BC₃²²⁺ as an irregular cluster: a lower bound from the local energy of a combination of Slater functions

An electron moves around these fixed nuclei, with positions (x, y, z) in bohr:
  1: charge 5 at (0.13, −0.32, −0.12)
  2: charge 6 at (0.49, 0, 0.1)
  3: charge 6 at (−0.05, 0.3, −0.09)
  4: charge 6 at (−0.53, −0.1, 0.07)
E is the ground-state energy. In atomic units, without the constant repulsion between the nuclei, H = −∇²/2 + V, where V is the sum over the nuclei of −(charge)/(distance from the nucleus). Write Δ for ∇².
A variational calculation with many Gaussians gives E ≈ −47.52 (computed). The task is to prove a lower bound without a basis set.

Terms that are alike share a coefficient, and are written as sums:
  Σ is over all the nuclei
  Σ_A is over nucleus 1
  Σ_C is over nucleus 3
  Σ_K is over the pair (1, 2), 0.53 apart
  Σ_L is over the pair (1, 3), 0.65 apart
  Σ_M is over the pair (2, 3), 0.65 apart
  Σ_N is over the pair (3, 4), 0.64 apart
  Σ_O is over the pair (1, 4), 0.72 apart
  Σ_T is over the triple (1, 2, 3)
  Σ_U is over the triple (1, 3, 4)
Inside a sum, a, b and d are the electron's distances from the first, second and third nucleus. So |∇a| = 1 and Δa = 2/a, and c = ∇a·∇b is the cosine of the angle between the directions to the two nuclei. Also r² = x² + y² + z².

For a positive function P, which may have cusps but no kink across a surface, the local energy of φ = P is
  W = Hφ/φ = V − ΔP/(2P).
For any state ψ, integration by parts gives ⟨ψ|H − W|ψ⟩ = ∫|∇ψ − ψ∇φ/φ|²/2 ≥ 0, so E ≥ inf W (Barta's inequality). If P is a linear combination of fixed functions, W ≥ a given bound is one linear constraint on the coefficients for each point, so the best bound comes from linear programs, and needs no integrals. Only a few constraints are active. Adding a multiple of f to P changes W at the rate ((V − W)f − Δf/2)/P. The sum of these rates, weighted by the active constraints' Lagrange multipliers, is the rate at which the best bound starts to change, so it gives the coefficient's sign. The exception is an f that outgrows P far away, as a negative coefficient would then make P negative. Limits are for ε → 0⁺. Where W diverges, the constraint is that its leading coefficient is not negative, and the rates are those of that coefficient. The rates use the printed coefficients. Multipliers and optimized values are only computed. The multipliers add up to 1, apart from those where W diverges, and negligible ones are left out. “Proved” means that P > 0 and W ≥ the bound were verified for all configurations by interval arithmetic on boxes, with 1/r as a coordinate far away, and with each pole bounded through its coefficient. Proved bounds are rounded down, and the gaps and their percentages come from the bounds and E as printed.

Far away, W tends to −k²/2 if P falls off as exp(−kr), so the bound can only approach E if k ≤ √(−2E) ≈ 9.75. Start with equal orbitals on all the nuclei, P = Σ(exp(−8.5a)). At a nucleus, W has a pole with coefficient 8.5/P minus the charge. For one nucleus of each kind:
  nucleus 1: P ≈ 1.017, coefficient 3.358
  nucleus 2: P ≈ 1.015, coefficient 2.374
  nucleus 3: P ≈ 1.012, coefficient 2.399
  nucleus 4: P ≈ 1.007, coefficient 2.441
No pole is negative, and E ≥ −69 is proved, which leaves a gap of 21 to the computed E. W is lowest at (0.13, 0.02, −0.01), 0.34 from nucleus 3, which is constraint (1).

Each new term comes from a scan of simple ones, with exponents and constants sized from the variational calculation. Every candidate in turn is added, with all the coefficients roughly optimized, and is set aside if that fails or makes them very large. One of the rest is picked by how close its bound comes to the computed E, with a penalty for a long formula. The other candidates shown are sampled afterwards, favouring those that gain, but leaving out any that beat it or nearly tie. Pairs of the candidates shown are tried too, though some may be skipped. A pair is kept only if it looks clearly better than those tried that include the term picked and have no tiny coefficient. The search also tries dropping a term that it added earlier. These tries are reported only when they are adopted.

Round 1. About 170 candidates are tried for a term βf, including these:
  f = exp(−8.5√(0.2 + r²)), Δf = (72.25r²/(0.2 + r²) + 8.5r²/((0.2 + r²)√(0.2 + r²)) − 25.5/√(0.2 + r²)) exp(−8.5√(0.2 + r²)).
  f = Σ_C(a exp(−8.5a)), Δf = Σ_C((2/a − 34 + 72.25a) exp(−8.5a)). It outgrows P far away, so β ≥ 0.
  f = Σ_L(exp(−8.5a)/(0.3 + b)), Δf = Σ_L((−17/(a(0.3 + b)) + 72.25/(0.3 + b) − 2/(b(0.3 + b)²) + 17c/(0.3 + b)² + 2/(0.3 + b)³) exp(−8.5a)).
  f = Σ_M((a + b)² exp(−4.25a − 4.25b)), Δf = Σ_M((4(a + b)/a − 8.5(a + b)²/a + 4(a + b)/b − 8.5(a + b)²/b + 4(1 + c) − 34(1 + c)(a + b) + 36.125(1 + c)(a + b)²) exp(−4.25a − 4.25b)). It outgrows P far away, so β ≥ 0.
With all the coefficients optimized again:
  f | rate at (1) | best β | bound
  exp(−8.5√(0.2 + r²)) | 4.7 | 28 | −59.6
  Σ_C(a exp(−8.5a)) | 2.2 | 2.4 | −66.5
  Σ_L(exp(−8.5a)/(0.3 + b)) | 6.0 | 2.0 | −66.8
  Σ_M((a + b)² exp(−4.25a − 4.25b)) | 3.6 | 15 | −58.1
Keep Σ_M((a + b)² exp(−4.25a − 4.25b)), so that P = Σ(exp(−8.5a)) + β Σ_M((a + b)² exp(−4.25a − 4.25b)).
With β = 15, E ≥ −58.3 is proved, which leaves a gap of 11.
At the optimum, the active constraints are:
  (1) (−0.302, −0.045, −0.007), 0.25 from nucleus 4: multiplier 0.86
  (2) (0.01, 0.23, −0.06), 0.097 from nucleus 3: multiplier 0.14

Round 2. About 170 candidates are tried for a term γf, including these:
  f = exp(−8.5√(0.05 + r²)), Δf = (72.25r²/(0.05 + r²) + 8.5r²/((0.05 + r²)√(0.05 + r²)) − 25.5/√(0.05 + r²)) exp(−8.5√(0.05 + r²)).
  f = Σ_N(exp(−7.5a − 7.5b)), Δf = Σ_N((−15/a − 15/b + 112.5(1 + c)) exp(−7.5a − 7.5b)).
  f = Σ_N(ab exp(−4.25a − 4.25b)), Δf = Σ_N((2a/b + 2b/a − 8.5a(2 + c) − 8.5b(2 + c) + 2c + 36.125ab(1 + c)) exp(−4.25a − 4.25b)).
  f = Σ_O(exp(−4.25a − 4.25b)/(a + b)), Δf = Σ_O((−8.5/(a(a + b)) − 8.5/(b(a + b)) + 36.125(1 + c)/(a + b) − 2/(a(a + b)²) − 2/(b(a + b)²) + 17(1 + c)/(a + b)² + 4(1 + c)/(a + b)³) exp(−4.25a − 4.25b)).
  f = exp(−8.5√(0.2 + r²)).
  f = Σ_C(a³ exp(−8.5a)), Δf = Σ_C((12a − 68a² + 72.25a³) exp(−8.5a)). It outgrows P far away, so γ ≥ 0.
  f = Σ_L(exp(−1.7a − 6.8b)), Δf = Σ_L((−3.4/a − 13.6/b + 2.89(17 + 8c)) exp(−1.7a − 6.8b)).
With all the coefficients optimized again:
  f | rates at (1), (2) | weighted sum | best γ | bound
  exp(−8.5√(0.05 + r²)) | 0.83, −1.4 | 0.52 | 1.2 | −57.9
  Σ_N(exp(−7.5a − 7.5b)) | 0.81, −0.021 | 0.69 | 2.4 | −57.7
  Σ_N(ab exp(−4.25a − 4.25b)) | 0.37, −0.18 | 0.29 | 3.2 | −57.2
  Σ_O(exp(−4.25a − 4.25b)/(a + b)) | 4.6, −0.28 | 3.9 | 0.55 | −57.2
  exp(−8.5√(0.2 + r²)) | 0.45, −0.27 | 0.35 | 4.8 | −56.9
  Σ_C(a³ exp(−8.5a)) | 0.097, −0.17 | 0.060 | 7.5 | −57.8
  Σ_L(exp(−1.7a − 6.8b)) | −0.30, 5.8 | 0.55 | no gain (meaning under about 1% of what is left to gain)
Keep exp(−8.5√(0.2 + r²)), so that P = Σ(exp(−8.5a)) + β Σ_M((a + b)² exp(−4.25a − 4.25b)) + γ exp(−8.5√(0.2 + r²)).
With γ = 5 and β = 9, E ≥ −57 is proved, which leaves a gap of 9.5.
At the optimum, the active constraints are:
  (1) (0.344, −0.005, 0.038), 0.16 from nucleus 2: multiplier 0.75
  (2) (−0.34, 0.02, −0.01), 0.24 from nucleus 4: multiplier 0.23
  (3) (0.27, −0.17, −0.03), 0.22 from nucleus 1: multiplier 0.02

Round 3. So far k = 8.5. Try other values in P = Σ(exp(−ka)) + β Σ_M((a + b)² exp(−0.5ka − 0.5kb)) + γ exp(−k√(0.2 + r²)), optimizing the coefficients for each:
  k = 7: −56.8
  k = 7.7: −57.2
  k = 8.4: −56.9
  k = 8.5: −56.9
  k = 9.1: −57.5
  k = 9.7: −59.2
Keep k = 7, so that P = Σ(exp(−7a)) + β Σ_M((a + b)² exp(−3.5a − 3.5b)) + γ exp(−7√(0.2 + r²)).
With γ = 6 and β = 0.1, E ≥ −56.9 is proved, which leaves a gap of 9.4.
At the optimum, the active constraints are:
  (1) (0.327, −0.082, 0.008), 0.20 from nucleus 2: multiplier 1
  (2) (ε − 0.05, 0.3, −0.09), on nucleus 3: the coefficient of 1/ε in W, multiplier 0.81

Round 4. About 170 candidates are tried for a term δf, including these:
  f = Σ_M((a² − b²) exp(−15a)), Δf = Σ_M((−90a + 30b²/a + 225a² − 225b² + 60bc) exp(−15a)).
  f = Σ_T(exp(−2.4a − 2.4b − 2.4d)).
  f = Σ_L(exp(−5.6a − 1.4b)), Δf = Σ_L((−11.2/a − 2.8/b + 1.96(17 + 8c)) exp(−5.6a − 1.4b)).
  f = Σ_O(ab exp(−7.5a − 7.5b)), Δf = Σ_O((2a/b + 2b/a − 15a(2 + c) − 15b(2 + c) + 2c + 112.5ab(1 + c)) exp(−7.5a − 7.5b)).
  f = Σ_O(exp(−1.4a − 5.6b)), Δf = Σ_O((−2.8/a − 11.2/b + 1.96(17 + 8c)) exp(−1.4a − 5.6b)).
  f = Σ_N((a² − b²) exp(−15a)), Δf = Σ_N((−90a + 30b²/a + 225a² − 225b² + 60bc) exp(−15a)).
With all the coefficients optimized again:
  f | rates at (1), (2) | weighted sum | best δ | bound
  Σ_M((a² − b²) exp(−15a)) | 2.2, −0.00013 | 2.2 | 0.12 | −56.6
  Σ_T(exp(−2.4a − 2.4b − 2.4d)) | 2.6, −0.14 | 2.5 | 1.4 | −53.9
  Σ_L(exp(−5.6a − 1.4b)) | −0.39, −0.11 | −0.48 | −0.31 | −56.7
  Σ_O(ab exp(−7.5a − 7.5b)) | −0.0020, −0.00013 | −0.0021 | −95 | −56.6
  Σ_O(exp(−1.4a − 5.6b)) | −0.17, −0.056 | −0.22 | −0.66 | −56.7
  Σ_N((a² − b²) exp(−15a)) | 0.023, −3.2 | −2.6 | no gain
Keep Σ_T(exp(−2.4a − 2.4b − 2.4d)), so that P = Σ(exp(−7a)) + β Σ_M((a + b)² exp(−3.5a − 3.5b)) + γ exp(−7√(0.2 + r²)) + δ Σ_T(exp(−2.4a − 2.4b − 2.4d)).
With δ = 1.4, γ = 3 and β = 0.2, E ≥ −54.1 is proved, which leaves a gap of 6.6.

Round 5. The term Σ_M((a + b)² exp(−3.5a − 3.5b)) now adds little, as the others alone can reach −53.9.
Drop it, so that P = Σ(exp(−7a)) + γ exp(−7√(0.2 + r²)) + δ Σ_T(exp(−2.4a − 2.4b − 2.4d)).
With δ = 1.4 and γ = 3, E ≥ −54.1 is proved, which leaves a gap of 6.6.
At the optimum, the active constraints are:
  (1) (−0.31, 0.05, −0.01), 0.28 from nucleus 4: multiplier 0.47
  (2) (−0.045, 0.197, −0.066), 0.11 from nucleus 3: multiplier 0.4
  (3) (0.33, −0.1, 0.02), 0.20 from nucleus 2: multiplier 0.13

Round 6. About 170 candidates are tried for a term βf, including these:
  f = Σ_K(ab exp(−3.5a − 3.5b)), Δf = Σ_K((2a/b + 2b/a − 7a(2 + c) − 7b(2 + c) + 2c + 24.5ab(1 + c)) exp(−3.5a − 3.5b)). It outgrows P far away, so β ≥ 0.
  f = Σ_O((b² − a²) exp(−15b)), Δf = Σ_O((30a²/b − 90b − 225a² + 60ac + 225b²) exp(−15b)).
  f = Σ_M((a + b)² exp(−3.5a − 3.5b)), Δf = Σ_M((4(a + b)/a − 7(a + b)²/a + 4(a + b)/b − 7(a + b)²/b + 4(1 + c) − 28(1 + c)(a + b) + 24.5(1 + c)(a + b)²) exp(−3.5a − 3.5b)). It outgrows P far away, so β ≥ 0.
  f = Σ_L(exp(−3.5a − 7b)), Δf = Σ_L((−7/a − 14/b + 61.25 + 49c) exp(−3.5a − 7b)).
  f = Σ_U(exp(−2.4a − 2.4b − 2.4d)).
  f = Σ_L((a − b)² exp(−3.5a − 3.5b)), Δf = Σ_L((4(a − b)/a − 7(a − b)²/a − 4(a − b)/b − 7(a − b)²/b + 4(1 − c) + 24.5(1 + c)(a − b)²) exp(−3.5a − 3.5b)).
  f = Σ_A(a³ exp(−7a)), Δf = Σ_A((12a − 56a² + 49a³) exp(−7a)). It outgrows P far away, so β ≥ 0.
With all the coefficients optimized again:
  f | rates at (1), (2), (3) | weighted sum | best β | bound
  Σ_K(ab exp(−3.5a − 3.5b)) | 0.012, −0.24, 0.025 | −0.087 | no gain
  Σ_O((b² − a²) exp(−15b)) | 1.4, 0.0021, −0.00021 | 0.66 | 0.16 | −53.8
  Σ_M((a + b)² exp(−3.5a − 3.5b)) | 0.30, −1.4, −0.030 | −0.42 | no gain
  Σ_L(exp(−3.5a − 7b)) | −0.27, 3.2, −0.19 | 1.1 | 0.65 | −53.6
  Σ_U(exp(−2.4a − 2.4b − 2.4d)) | 2.8, −0.21, −0.28 | 1.2 | 3.1 | −51.9
  Σ_L((a − b)² exp(−3.5a − 3.5b)) | −0.13, 0.60, −0.13 | 0.16 | 2.3 | −53.7
  Σ_A(a³ exp(−7a)) | 0.062, −0.13, −0.021 | −0.026 | no gain
Keep Σ_U(exp(−2.4a − 2.4b − 2.4d)), so that P = Σ(exp(−7a)) + γ exp(−7√(0.2 + r²)) + δ Σ_T(exp(−2.4a − 2.4b − 2.4d)) + β Σ_U(exp(−2.4a − 2.4b − 2.4d)).
With β = 3, δ = 3 and γ = −1.5, E ≥ −52 is proved, which leaves a gap of 4.5.

So far, P = Σ(exp(−7a)) − 1.5 exp(−7√(0.2 + r²)) + 3 Σ_T(exp(−2.4a − 2.4b − 2.4d)) + 3 Σ_U(exp(−2.4a − 2.4b − 2.4d))
gives E ≥ −52. The gap is 9.4% of the binding energy, −E.

The search went further. Those steps are left out, as each gained little or was not proved, but they did lead to a better bound. The best one proved is E ≥ −50.4, which leaves a gap of 2.9, and comes from
  P = Σ(exp(−7a)) − 4 exp(−7√(0.2 + r²)) + 4 Σ_T(exp(−2.4a − 2.4b − 2.4d)) + 4.6 Σ_U(exp(−2.4a − 2.4b − 2.4d)) − 0.5 Σ_A(exp(−7a)) + 1.6 Σ_L(exp(−3.5a − 7b)) + 1.5z exp(−7√(0.2 + r²))/(0.2 + r²).